An off-centre donor in a parabolic well and a parallel magnetic field

The confinement has ω_x = 0.25, and B = 0.5 lies along z. In effective atomic units and without spin, H = ½(p + A)² + 0.03125(x − 2)² − 1/r, with A = (0, ½x, 0). Enclose E, the lowest level with even parity under z → −z, in the 3D continuum.

Bounds, including intermediate ones, are rounded outwards (lower ones down, upper ones up). Gaps and percentages come from the printed numbers.

Expanded, H = H₀ − 1/r with H₀ = ½p² + (5/32)x² − 0.125x + ½x p_y + 0.125. Its normal modes have Ω⁴ − 0.3125Ω² = 0, or Ω = 0 and 0.5590, and motion along z is free. So its spectrum in the sector starts at E₀ ≈ 0.2795.

By the diamagnetic inequality, 0.49(p + A)² − 1/r ≥ −0.5/0.98. The rest of H is at least 0.0183, so E ≥ −0.4920. Giving 0.08p² to the attraction puts its level n = 1 at −0.5/0.16. Then H₀ − 0.08p² has Ω⁴ − 0.2625Ω² = 0, or Ω = 0 and 0.5123; and a classical minimum of −0.4, so it's at least −0.1439. Together, E ≥ −3.2689. From above, the trial function e^(−λr) with nℓ, m = 1s, 0 has ⟨H⟩ = 0.5λ² − λ + 0.125 + (5/32)/λ², and λ = 1.2 gives E ≤ −0.2464.

To prove E ≥ ε, show that H − ε has no negative eigenvalue. For a share t of the kinetic energy, write H − ε = [t(p² + λ²)/2 − 1/r] + W. The bracket is diagonal in the Sturmians, which are Coulomb functions with the common exponent λ and ⟨1/r⟩ = 1. Its entries are tλn − 1, with n = radial nodes + ℓ + 1, so only the first few are negative. If W ≥ 0, then W ≥ WP(PWP)⁻¹PW for any projector P (Aronszajn), and with P on a few Sturmians that leaves a finite matrix. For one function φ, with w = ⟨s, Wφ⟩ on each Sturmian s, the determinant changes sign, so that one negative eigenvalue is lifted, if ⟨φ, Wφ⟩ + Σw²/(tλn − 1) < 0. Sturmians left out of a table have w = 0.

Take t = 0.152, λ = 4 and ε = −1.4. Then H₀ − 0.076p² has Ω⁴ − 0.265Ω² = 0, or Ω = 0 and 0.514782; and a classical minimum of −19/60, so it's at least −0.059276. That is at least ε + tλ²/2 = −0.184, so W ≥ 0. For the single Sturmian φ with nℓ, m = 1s, 0,
  Wφ = [3.392/r − 6.475 + (5/32)x² − 0.125x + ½x p_y]φ.
The table has each operator's element between s and φ at λ = 1. By scaling, w is their sum with the weights −6.475/4 ≈ −1.6188, 0.15625/4³ ≈ 0.0024414, −0.125/4² = −0.0078125 and 0.5/4 = 0.125, plus 3.392 for s = φ.
s (nℓ, m) | overlap | x² | x | x p_y | w | tλn − 1 | w²/(tλn − 1)
1s, 0 | 1 | 1 | 0 | 0 | 1.776 | −0.392 | −8.046
2s, 0 | −√2/2 | −3√2/2 | 0 | 0 | 1.139 | 0.216 | 6.006
2p, 1 | 0 | 0 | −1 | 0 | 0.007813 | 0.216 | 2.8e-4
2p, −1 | 0 | 0 | 1 | 0 | −0.007813 | 0.216 | 2.8e-4
3s, 0 | 0 | √3 | 0 | 0 | 0.004229 | 0.824 | 2.2e-5
3p, 1 | 0 | 0 | 1/2 | 0 | −0.003906 | 0.824 | 1.9e-5
3p, −1 | 0 | 0 | −1/2 | 0 | 0.003906 | 0.824 | 1.9e-5
3d, 2 | 0 | 3/2 | 0 | 1/2 | 0.06616 | 0.824 | 0.0053
3d, 0 | 0 | −√6/2 | 0 | 0 | −0.002990 | 0.824 | 1.1e-5
3d, −2 | 0 | 3/2 | 0 | −1/2 | −0.05884 | 0.824 | 0.0042
4s, 0 | 0 | −1/2 | 0 | 0 | −0.001221 | 1.432 | 1.0e-6
4d, 2 | 0 | −√6/4 | 0 | 0 | −0.001495 | 1.432 | 1.6e-6
4d, 0 | 0 | 1/2 | 0 | 0 | 0.001221 | 1.432 | 1.0e-6
4d, −2 | 0 | −√6/4 | 0 | 0 | −0.001495 | 1.432 | 1.6e-6
The last column and ⟨φ, Wφ⟩ = 1.776 add up to −0.25 < 0. That lifts the bracket's only negative entry, so E ≥ −1.4.

Now P takes all Sturmians with n ≤ N. The upper bound is Rayleigh–Ritz's in the same shells, with its own λ, and both are checked in interval arithmetic.
N | functions | λ | t | lower | upper | gap/binding | seconds, given λ
1 | 1 | 4 | 0.152 | −1.4 | −0.24 | 1.9 | 0.02
2 | 4 | 2.8 | 0.154 | −0.70 | −0.263 | 0.73 | 0.02
3 | 10 | 2.5 | 0.14 | −0.47 | −0.305 | 0.28 | 0.02
5 | 35 | 2 | 0.148 | −0.333 | −0.3155 | 0.029 | 0.03
7 | 84 | 2 | 0.147 | −0.3195 | −0.31708 | 0.0041 | 0.08
10 | 220 | 2.5 | 0.12 | −0.31761 | −0.317411 | 3.3e-4 | 0.2
14 | 560 | 2.5 | 0.12 | −0.3174438 | −0.3174376 | 1.0e-5 | 1
With E₀ ≈ 0.279508497, the binding energy obeys 0.5969460 ≤ E₀ − E ≤ 0.5969523, and relative gaps use its lower end. The earlier lower bounds fall short of the best upper one by 29% (diamagnetic inequality), 494% (shared kinetic energy) and 181% (one-function projection).

Perturbation theory from −1/2 adds 9/32 at first order, and −0.08748 (ℓ = 0), −9/256 (ℓ = 1) and −221/1536 (ℓ = 2) at second order. Its total, −0.485, is below the best lower bound by 28% of the binding energy.

Keeping only the lowest angular momenta, at N = 10 and the same λ, with t searched afresh:
max ℓ | its weight in ψ at N = 14 (uncertified) | lower | upper
0 | 0.9229 | none found | −0.255
1 | 0.0297 | −0.57 | −0.267
2 | 0.0412 | −0.348 | −0.3109
3 | 0.0031 | −0.339 | −0.3131
4 | 0.0025 | −0.3209 | −0.31668

The best Ritz function's moments (uncertified), with the first trial's in brackets, are ⟨1/r⟩ ≈ 1.06 (1.20), ⟨x²⟩ ≈ 0.805 (0.694), ⟨y²⟩ ≈ 0.771 (0.694), ⟨z²⟩ ≈ 0.902 (0.694), ⟨x⟩ ≈ 0.284 (0) and ⟨L_z⟩ ≈ −0.0318 (0).

Varying a factor on the confining frequencies:
factor | E₀ | binding at least | at most
0.3 | 0.2528 | 0.686 | 0.712
0.7 | 0.2649 | 0.64438 | 0.64442
1 | 0.2795 | 0.59694 | 0.59696
1.4 | 0.3052 | 0.52332 | 0.52341

The sector's lowest level of H + gx is concave in g, and its slope is the mean ⟨x⟩. So the chords between lower bounds at ±g and E ≤ −0.3174376 enclose that mean.
g | lower at g | lower at −g | mean ≥ | ≤
0.04 | −0.3081652 | −0.3311760 | 0.23 | 0.35
0.004 | −0.3163301 | −0.3186008 | 0.276 | 0.291
0.0004 | −0.3173305 | −0.3175575 | 0.267 | 0.300